Pairing the squares of a quadratic Hamiltonian

A particle in the plane has coordinates x, y and momenta p, q, with [x, p] = [y, q] = i. Find the lowest energy E₀ of H = (−3y + p + q)² + (2x + y + q)² + (x + 3y)² + (2y)².

E₀ is rounded down, and the product state's energy is rounded up. Percentages come from the rounded numbers as printed.

Number the squared operators in order, with [Lⱼ, Lₖ] = icⱼₖ. Then Lⱼ² + Lₖ² ≥ |cⱼₖ|, the difference being (Lⱼ ± iLₖ)†(Lⱼ ± iLₖ). The pairings give
  c₁₂ = −2 − 3 − 1 = −6 and c₃₄ = 0: H ≥ 6
  c₁₃ = −1 − 3 = −4 and c₄₂ = 2: H ≥ 6
  c₁₄ = −2 and c₂₃ = −3: H ≥ 5

Rotating L₂, L₃ and L₄ keeps H, and turns the first pairing's bound into n·(e ± b) for any unit vector n, where e and b are the two columns above. A rotation of all four makes two pairs that commute with each other, so the best n is sharp. Here e + b = (−6, −2, −5) and e − b = (−6, −6, 1), with squared lengths 65 and 73. So E₀ = √73 > 8.544.

With symmetrized products, H = 5x² + 10xy + 4xq + 23y² − 6yp − 4yq + p² + 2pq + 2q². The best centred product state has √(5·1) + √(23·2 − 2²) = √42 + √5 < 8.717, which is 2.0% too high, while the best plain pairing, 6, is 30% too low.